A particle in a polyiamond of 46 triangles

·· ·· ▼A ▲B ▼C ▲D ·· ·· ·· ·· ··
·· ▼E ▲F ▼G ▲H ▼I ▲J ·· ·· ·· ··
·· ▲K ▼L ▲M ▼N ▲O ▼P ▲Q ▼R ·· ··
▲S ▼T ▲U ▼V ▲W ▼X ▲Y ▼Z ▲a ▼b ··
▼c ▲d ▼e ▲f ▼g ▲h ▼i ▲j ▼k ▲l ▼m
·· ▼n ·· ▼o ▲p ▼q ▲r ▼s ▲t ·· ··

These equilateral triangles of side 1 are joined along their common edges. Bound the lowest eigenvalue λ₁ of the continuum −∇² with hard walls. Which corners limit the accuracy?

Bounds are rounded outwards (lower ones down, upper ones up), and the tabulated levels μ are rounded down. Gaps come from the printed bounds.

The area is 23√3/2, so Faber–Krahn gives λ₁ ≥ 0.9121. Along the three lattice directions, chord lengths ℓ are at most (6, 6, 4) in i; (5, 5, 5) in V; (6, 5, 4) in N, X, Y, e, g and h. Each chord costs at least π²/ℓ², |∇ψ|² is 2/3 of the three squared derivatives' sum, and no triangle, listed or not, has a smaller Σ1/ℓ² than the first, so λ₁ ≥ (2π²/3)(1/36 + 1/36 + 1/16) ≥ 0.7767.

Crouzeix–Raviart functions are linear on each triangle and match only at edge midpoints. Their lowest level μ obeys μu = 16u − 4s, where s sums u over the other edges of an edge's two triangles. By Collatz–Wielandt, the largest s/u for any positive u on the 57 inner edges bounds μ from below:

edge | u | s | s/u ≤
AB | 13 | 15 + 32 = 47 | 3.616
BC | 15 | 13 + 32 + 11 = 56 | 3.734
BG | 32 | 13 + 15 + 40 + 50 = 118 | 3.688
CD | 11 | 15 + 24 = 39 | 3.546
DI | 24 | 11 + 46 + 30 = 87 | 3.625
EF | 23 | 40 + 44 = 84 | 3.653
FG | 40 | 32 + 23 + 44 + 50 = 149 | 3.725
FL | 44 | 23 + 40 + 37 + 65 = 165 | 3.750
GH | 50 | 32 + 40 + 46 + 69 = 187 | 3.740
HI | 46 | 24 + 50 + 69 + 30 = 173 | 3.761
HN | 69 | 50 + 46 + 80 + 83 = 259 | 3.754
IJ | 30 | 24 + 46 + 42 = 112 | 3.734
JP | 42 | 30 + 72 + 53 = 155 | 3.691
KL | 37 | 44 + 30 + 65 = 139 | 3.757
KT | 30 | 37 + 25 + 50 = 112 | 3.734
LM | 65 | 44 + 37 + 80 + 83 = 244 | 3.754
MN | 80 | 69 + 65 + 83 + 83 = 300 | 3.750
MV | 83 | 65 + 80 + 75 + 91 = 311 | 3.747
NO | 83 | 69 + 80 + 72 + 91 = 312 | 3.760
OP | 72 | 42 + 83 + 91 + 53 = 269 | 3.737
OX | 91 | 83 + 72 + 96 + 91 = 342 | 3.759
PQ | 53 | 42 + 72 + 29 + 55 = 198 | 3.736
QR | 29 | 53 + 55 = 108 | 3.725
QZ | 55 | 53 + 29 + 74 + 51 = 207 | 3.764
ST | 25 | 30 + 12 + 50 = 92 | 3.680
Sc | 12 | 25 + 18 = 43 | 3.584
TU | 50 | 30 + 25 + 75 + 58 = 188 | 3.760
UV | 75 | 83 + 50 + 58 + 91 = 282 | 3.760
Ue | 58 | 50 + 75 + 39 + 54 = 218 | 3.759
VW | 91 | 83 + 75 + 96 + 88 = 342 | 3.759
WX | 96 | 91 + 91 + 88 + 91 = 361 | 3.761
Wg | 88 | 91 + 96 + 68 + 76 = 331 | 3.762
XY | 91 | 91 + 96 + 74 + 80 = 341 | 3.748
YZ | 74 | 55 + 91 + 80 + 51 = 277 | 3.744
Yi | 80 | 91 + 74 + 73 + 63 = 301 | 3.763
Za | 51 | 55 + 74 + 24 + 38 = 191 | 3.746
ab | 24 | 51 + 38 = 89 | 3.709
ak | 38 | 51 + 24 + 44 + 24 = 143 | 3.764
cd | 18 | 12 + 39 + 16 = 67 | 3.723
de | 39 | 58 + 18 + 16 + 54 = 146 | 3.744
dn | 16 | 18 + 39 = 57 | 3.563
ef | 54 | 58 + 39 + 68 + 37 = 202 | 3.741
fg | 68 | 88 + 54 + 37 + 76 = 255 | 3.750
fo | 37 | 54 + 68 + 17 = 139 | 3.757
gh | 76 | 88 + 68 + 73 + 55 = 284 | 3.737
hi | 73 | 80 + 76 + 55 + 63 = 274 | 3.754
hq | 55 | 76 + 73 + 27 + 28 = 204 | 3.710
ij | 63 | 80 + 73 + 44 + 40 = 237 | 3.762
jk | 44 | 38 + 63 + 40 + 24 = 165 | 3.750
js | 40 | 63 + 44 + 23 + 17 = 147 | 3.675
kl | 24 | 38 + 44 + 7 = 89 | 3.709
lm | 7 | 24 | 3.429
op | 17 | 37 + 27 = 64 | 3.765
pq | 27 | 55 + 17 + 28 = 100 | 3.704
qr | 28 | 55 + 27 + 23 = 105 | 3.750
rs | 23 | 40 + 28 + 17 = 85 | 3.696
st | 17 | 40 + 23 = 63 | 3.706

So μ ≥ 16 − 4×64/17 = 16/17, from op. Liu's bound 1/λ₁ ≤ 1/μ + (0.1893h)² allows for what such functions miss on triangles of side h. With h = 1 it gives λ₁ ≥ 0.9104. From above, take a continuous piecewise linear ψ with these values on the lattice with h = 1/2, where dots lie on the wall:

         ·   ·   ·   ·   ·
           ·   1   2   2   ·
     ·   ·   ·   4   6   4   ·
       ·   2   6   9   9   6   ·
         ·   7  12  14  12   7   ·   ·   ·
       ·   7  13  17  17  14   8   3   ·
     ·   6  12  17  19  18  14   8   ·   ·   ·
   ·   5  10  16  19  20  18  13   7   2   ·
 ·   3   7  11  16  18  18  15  10   5   ·   ·   ·
   ·   3   6  10  14  15  14  11   6   2   0   ·
     ·   2   ·   7  10  11   9   6   ·   ·   ·
       ·   ·   ·   4   5   5   4   2   ·
         ·       ·   ·   ·   ·   ·   ·   ·

With Σψ² = 7897 and Σψψ′ = 21946 over neighbouring pairs, λ₁ ≤ 32(23691 − 21946)/(23691 + 21946) ≤ 1.224. On finer meshes, the same two methods give:

h | edges | μ | lower | upper | gap/upper | time
1/2 | 252 | 1.092 | 1.081 | 1.214 | 11% | 20 ms
1/4 | 1056 | 1.124 | 1.121 | 1.171 | 4.3% | 40 ms
1/8 | 4320 | 1.13679 | 1.136 | 1.156 | 1.7% | 0.1 s
1/16 | 17472 | 1.1419 | 1.1417 | 1.1495 | 0.68% | 1.6 s (also bounding λ₂ to λ₅)

The finest mesh also proves λ₂ ≥ ρ = 2.52. For a normalized trial state u of energy Λ < ρ and a field σ with div σ = −Λu, let η² = ∫|σ − ∇u|². Lehmann–Goerisch gives 1/λ₁ ≤ 1/Λ + ρη²/(Λ²(ρ − Λ)).

degree | triangles | η² | lower | upper Λ | gap/upper | time
2 | 184 | 0.0144 | 1.129 | 1.156 | 2.3% | 20 ms
4 | 184 | 0.0037 | 1.1411 | 1.1479 | 0.59% | 40 ms
2 | 332, graded | 0.0019 | 1.1437 | 1.14722 | 0.31% | 40 ms
4 | 480, graded | 1.73×10⁻⁵ | 1.145546 | 1.1455783 | 0.0028% | 0.1 s

At a corner of angle θ, ψ grows as r to the power 180°/θ. With degree 4 and no grading, the small triangles that touch singular corners hold these shares of η²:

corner shared by | angle | exponent | share
defno | 300° | 3/5 | 29.9%
QRZab | 300° | 3/5 | 26.3%
jklst | 300° | 3/5 | 15.7%
ABEFG | 300° | 3/5 | 12.6%
abklm | 300° | 3/5 | 6.7%
JPQR | 240° | 3/4 | 4.7%
EFKL | 240° | 3/4 | 3.7%
the other four together | – | – | 0.1%

The rest of the mesh holds 0.3%.